How much charge puts KF²⁷⁺'s 1sσ level at −312.5?

An electron in ℝ³ has H = −½Δ − λ(19/r_A + 9/r_B) in atomic units, with A and B fixed 0.12 apart. 1sσ is the lowest level with axial angular momentum 0. We enclose the coupling λ at which its energy is −312.5.

Bounds are rounded outwards (lower ones down, upper ones up), and the denominator ⟨P·WP⟩ is rounded down. Gaps come from the printed bounds.

Put ξ = (r_A+r_B)/0.12, η = (r_B−r_A)/0.12 and ψ = e^(−1.5ξ)P(ξ,η). Times 2r_Ar_B, the equation becomes LP = λWP, with W = 3.36ξ + 1.2η ≥ 2.16 and
LP = −(ξ²−1)(P_ξξ − 3P_ξ) − 2ξ(P_ξ − 1.5P) − (1−η²)(P_ηη − 2.25P) + 2ηP_η.
L is symmetric for the weight e^(−3ξ), under which ξ and η are independent, with ⟨ξ⟩ = 4/3, ⟨ξ²⟩ = 17/9, ⟨ξ³⟩ = 26/9, ⟨ξ⁴⟩ = 131/27, ⟨η²⟩ = 1/3, ⟨η⁴⟩ = 1/5, ⟨η⁶⟩ = 1/7, ⟨η⁸⟩ = 1/9 and ⟨η¹⁰⟩ = 1/11.

λ is the lowest eigenvalue of this problem, and Temple's bound needs a floor ρ under the second. The values of 1/λ are the eigenvalues of the attraction relative to −½Δ + 312.5. For one charge Z they are (1/25)Z times 1 (once), 1/2, 1/3, …, from hydrogen's levels at m = 0. By Weyl's inequality, the sum's second is at most A's second plus B's first. So 1/λ₂ ≤ (19/25)(1/2) + (9/25)(1), and ρ = 50/37 will do. Adding the two top ones already gives λ ≥ 25/28.

L acts as
L(1) = 2.25 + 3ξ − 2.25η²,
L(η) = 4.25η + 3ξη − 2.25η³,
L(η²) = −2 + 8.25η² + 3ξη² − 2.25η⁴,
L(η³) = −6η + 14.25η³ + 3ξη³ − 2.25η⁵,
L(ξ) = −3 + 0.25ξ + 6ξ² − 2.25ξη²,
so P = 8 + ξ + 7η + 6η² + 2η³ has LP = 3 + 24.25ξ + 17.75η + 6ξ² + 21ξη + 31.5η² + 15.75ξη² + 12.75η³ + 6ξη³ − 13.5η⁴ − 4.5η⁵ and WP = 26.88ξ + 9.6η + 3.36ξ² + 24.72ξη + 8.4η² + 20.16ξη² + 7.2η³ + 6.72ξη³ + 2.4η⁴.
Then ⟨P·LP⟩/⟨P·WP⟩ ≈ 878.479/785.298, the mean, is between 1.1186 and 1.1187, so λ ≤ 1.1187. The residual f = LP − 1.12WP is
3 − 5.8556ξ + 6.998η + 2.2368ξ² − 6.6864ξη + 22.092η² − 6.8292ξη² + 4.686η³ − 1.5264ξη³ − 16.188η⁴ − 4.5η⁵.
Averaged over η, f² is about 79.043 − 165.80ξ + 121.47ξ² − 36.379ξ³ + 5.0033ξ⁴, and its exact coefficients give ⟨f²⟩ ≤ 6.61. The variance is at most ⟨f²/W⟩/⟨P·WP⟩, and W ≥ 2.16 puts that under 6.61/(2.16×785.298) ≤ 0.00390. Temple's bound, mean − variance/(ρ − mean), is λ ≥ 1.1186 − 0.00390/(50/37 − 1.1187) ≥ 1.101.

Goerisch's device recovers what W ≥ 2.16 wastes: for any polynomial w, ⟨f²/W⟩ ≤ 2⟨fw⟩ − ⟨Ww²⟩ + ⟨(f−Ww)²⟩/2.16. From 3.07 at w = 0, the best w of degrees (0,1) in ξ and η gives 2.19 (λ ≥ 1.1066), (1,2) gives 1.73 (λ ≥ 1.1091), (1,4) gives 1.33 (λ ≥ 1.1113), (2,6) gives 1.20 (λ ≥ 1.1120) and (4,8) gives 1.18 (λ ≥ 1.1121).

At w = 0, dropping any term but the 8 from 8 + ξ + 7η + 6η² + 2η³ leaves [0.70, 1.19] without 7η, [0.73, 1.15] without 6η², [1.059, 1.124] without 2η³ and [1.086, 1.119] without ξ.

Lehmann's method maximizes Temple's bound over all P of given degrees in ξ and η, still with ρ = 50/37. The small w has the same degrees as P, and the large w, which the gap refers to, one more in ξ and two more in η. Each row raises whichever degree turns out to help more.
degrees | λ ≥ (small w) | λ ≥ (large w) | λ ≤ | gap/λ | time
(0,0) | 0.199 | 0.712 | 1.228 | 46% | 1 ms
(0,1) | 0.767 | 0.949 | 1.148 | 18% | 2 ms
(0,2) | 1.057 | 1.087 | 1.121 | 3.0% | 3 ms
(0,3) | 1.091 | 1.106 | 1.119 | 1.2% | 4 ms
(1,3) | 1.1124 | 1.1146 | 1.1171 | 0.22% | 10 ms
(1,4) | 1.11601 | 1.11651 | 1.11694 | 0.038% | 20 ms
(2,4) | 1.11670 | 1.11680 | 1.11692 | 0.011% | 40 ms
(2,5) | 1.116845 | 1.116879 | 1.116908 | 0.0026% | 50 ms
(3,5) | 1.1168961 | 1.1169015 | 1.1169066 | 0.00046% | 0.1 s

By scaling, charges 19 and 9 at the distance 0.12λ have the energy (−312.5)/λ². By the virial theorem, distance times energy falls as they part, so KF²⁷⁺ at 0.12 has 1sσ above (−312.5)/1.116901 ≥ −279.8.